First stop band for sound in a laminate of three layers

Longitudinal waves cross an infinite laminate of period 1, obeying −(p u′)′ = λ w u with λ = (2πν)². Its layers have thicknesses d = 0.4, 0.4 and 0.2, moduli p = 4, 20 and 20, and densities w = 2, 1.5 and 12. Bound the frequencies ν₁ and ν₂ at the edges of the first gap.

Bounds are rounded outwards (lower ones down, upper ones up). Percentages come from the printed numbers, and those after “at least” are rounded down.

The edges are the two lowest antiperiodic eigenvalues λⱼ = 1/xⱼ, and by Hadamard's theorem the period's transfer matrix has (2 + tr T)/4 = Π(1 − λxⱼ). A layer with r = d/p, m = wd and φ² = λrm multiplies (u, pu′) by [[cos φ, r sin φ/φ], [−λm sin φ/φ, cos φ]]. The running product T is a power series with exact rational coefficients, shown here cut short and rounded:

through layer | r | m | T₁₁ | T₁₂ | T₂₁ | T₂₂
1 | 0.1 | 0.8 | 1 − 0.04λ + 0.00026667λ² | 0.1 − 0.0013333λ | −0.8λ + 0.010667λ² | 1 − 0.04λ + 0.00026667λ²
2 | 0.02 | 0.6 | 1 − 0.062λ + 0.000758λ² | 0.12 − 0.0027733λ | −1.4λ + 0.040667λ² | 1 − 0.106λ + 0.0014327λ²
3 | 0.01 | 2.4 | 1 − 0.088λ + 0.0019887λ² | 0.13 − 0.0053133λ | −3.8λ + 0.21587λ² | 1 − 0.406λ + 0.010537λ²

The full, unrounded product has
(2 + tr T)/4 ≈ 1 − 0.1235 λ + 0.0031313333 λ² − 3.1169089×10⁻⁵ λ³ + 1.6626764×10⁻⁷ λ⁴ − 5.5266881×10⁻¹⁰ λ⁵ + …

The xⱼ are the Green's operator's eigenvalues, all positive, and Newton's identities give its traces sₙ = Σ xⱼⁿ:
s₁ = Σr Σm/4 = 0.13×3.8/4 = 0.1235
s₂ ≈ 0.1235 s₁ − 0.0031313333 × 2 ≈ 0.0089895834
s₃ ≈ 0.1235 s₂ − 0.0031313333 s₁ + 3.1169089×10⁻⁵ × 3 ≈ 0.00081700115
s₄ ≈ 0.1235 s₃ − 0.0031313333 s₂ + 3.1169089×10⁻⁵ s₁ − 1.6626764×10⁻⁷ × 4 ≈ 7.5934572×10⁻⁵
s₅ ≈ 0.1235 s₄ − 0.0031313333 s₃ + 3.1169089×10⁻⁵ s₂ − 1.6626764×10⁻⁷ s₁ + 5.5266881×10⁻¹⁰ × 5 ≈ 7.0820432×10⁻⁶

Since x₁ ≤ s₁, ν₁ ≥ 0.452 (Lyapunov, Krein). The ratio sₙ/sₙ₋₁ bounds x₁ from below, being a weighted mean of the xⱼ. Likewise the roots of (s₃ − xs₂)(s₅ − xs₄) = (s₄ − xs₃)² are Ritz values, and bound x₁ and x₂ from below. From these s₂ to s₅, x² − 0.1074727x + 0.001320499 ≈ 0, so x₁ ≥ 0.093322 and x₂ ≥ 0.0141. Each leaves less of s₅ for the other: x₁⁵ + x₂⁵ ≤ s₅, with x₂ ≤ x₁, gives x₁ ≤ 0.093331 and x₂ ≤ 0.0208. The exact traces confirm all four. Without rounding, in terms of ν = 1/(2π√x), and ending at other traces, against a true gap of about 0.7438 (uncertified, from the roots of 2 + tr T):

last trace | ν₁ | ν₂ | share of the gap proved
1 | ≥ 0.452 | ≥ 0.640 | none
2 | [0.516, 0.590] | ≥ 0.645 | 7.39%
3 | [0.5205, 0.5280] | ≥ 0.791 | 35.4%
4 | [0.52091, 0.52149] | [0.941, 1.770] | 56.4%
5 | [0.520964, 0.520986] | [1.11, 1.34] | 79.2%
6 | [0.5209670, 0.5209679] | [1.212, 1.280] | 92.9%
7 | [0.5209672, 0.5209673] | [1.250, 1.269] | 98.0%
8 | [0.5209672, 0.5209673] | [1.2612, 1.2656] | 99.5%
9 | [0.5209672, 0.5209673] | [1.2639, 1.2650] | 99.9%

Nine traces take 25 ms and forbid 0.5209673 < ν < 1.2639, a band 83% as wide as its central frequency. By their upper bounds, the two edges supply at least 75% and 12% of s₁, and 99% and 0.48% of s₃. The travel time is Σ√(rm) ≈ 0.2828 + 0.1095 + 0.1549, so Bragg's condition gives ν ≈ 0.914, inside the gap.